Quenched free energy of a disordered Ising ladder

Ising spins ± sit on an infinite two-leg ladder. A step adds a rung, with weight u if its spins are equal or v if not, times x and y for equal spins along the first and second leg. Steps are independently of type A with (x, u) = (3, 2) or B with (x, u) = (1, 4), equally likely, and y = 2 and v = 1 throughout. Bound γ = lim ⟨ln Z⟩/N = −βf per step.

Bounds are rounded outwards (lower ones down, upper ones up), as are the least and greatest ratios below. Gaps come from the printed numbers.

The state is the last rung, parallel or opposite. From the old state (row) to the new (column), the transfer matrices are A = [14 5; 10 7] and B = [12 3; 12 3].

By Jensen, averaging Z itself bounds γ from above: (1/2)A + (1/2)B = [13 4; 11 5] has the characteristic polynomial λ² − 18λ + 21 and top eigenvalue 9 + 2√15 ≈ 16.7460, so γ ≤ 2.8182. Multiplying each type's matrix by some c > 0 only adds ⟨ln c⟩ to γ, but can improve this annealed bound (Morita). Annealing shifts the types' frequencies to 0.551 and 0.449, and c = (4, 5) counters that. It gives [116 35; 100 43]/2, with eigenvalue (159 + √19329)/4 ≈ 74.5072, and subtracting (1/2) ln 4 + (1/2) ln 5 leaves γ ≤ 2.8131. Such weights on runs of 2, 3 and 4 steps give 2.8129811, 2.8129811 and 2.8129811. From below, ln Z is convex in the entries' logarithms, so each entry may be replaced by its geometric mean: [12.9615 3.87298; 10.9545 4.58258] has eigenvalue 16.5166, and γ ≥ 2.8043.

End the product of matrices with the column e = (1, 1), which doesn't change γ. A step M after the k steps W multiplies Z by a weighted mean of the ratios of WMe's components to We's, whatever came earlier. So the mean logarithms of the least and greatest ratio bound γ.
k = 0: Ae = (19, 17): 17 to 19; Be = (15, 15): 15. So (1/2) ln 17 + (1/2) ln 15 ≤ γ ≤ (1/2) ln 19 + (1/2) ln 15, or 2.770 ≤ γ ≤ 2.827.
k = 1: AAe = (351, 309): 309/17 to 351/19; ABe = (285, 255): 15; BAe = (279, 279): 93/5; BBe = (225, 225): 15. So (1/4) ln(309/17) + (1/2) ln 15 + (1/4) ln(93/5) ≤ γ ≤ (1/4) ln(351/19) + (1/2) ln 15 + (1/4) ln(93/5), or 2.8098 ≤ γ ≤ 2.8140.
k = 2: AAAe = (6459, 5673): 18.359 to 18.402; AABe = (5265, 4635): 15; ABAe = (5301, 4743): 93/5; ABBe = (4275, 3825): 15; BAAe = (5139, 5139): 571/31; BABe = (4185, 4185): 15; BBAe = (4185, 4185): 93/5; BBBe = (3375, 3375): 15. The unrounded ratios give 2.81275 ≤ γ ≤ 2.81305.
k = 3: AAAAe = (118791, 104301): 18.385 to 18.392; AAABe = (96885, 85095): 15; AABAe = (97929, 86211): 93/5; AABBe = (78975, 69525): 15; ABAAe = (97641, 87363): 571/31; ABABe = (79515, 71145): 15; ABBAe = (79515, 71145): 93/5; ABBBe = (64125, 57375): 15; BAAAe = (94527, 94527): 18.394 to 18.395; BAABe = (77085, 77085): 15; BABAe = (77841, 77841): 93/5; BABBe = (62775, 62775): 15; BBAAe = (77085, 77085): 571/31; BBABe = (62775, 62775): 15; BBBAe = (62775, 62775): 93/5; BBBBe = (50625, 50625): 15. The unrounded ratios give 2.812965 ≤ γ ≤ 2.812986.

Gaps are relative to the plain annealed bound's excess over the last row's midpoint, 0.0052.
k | sequences | γ ≥ | γ ≤ | gap | time
3 | 16 | 2.812965 | 2.812986 | 0.40% | <0.01 s
4 | 32 | 2.8129798 | 2.8129814 | 0.031% | <0.01 s
5 | 64 | 2.81298092 | 2.81298103 | 0.0021% | <0.01 s

The periodic chain AB = [228 57; 204 51] grows at 2.8156 per step, above γ. Long pure stretches, with eigenvalues (21 + √249)/2 and 15, give 2.8099, below γ.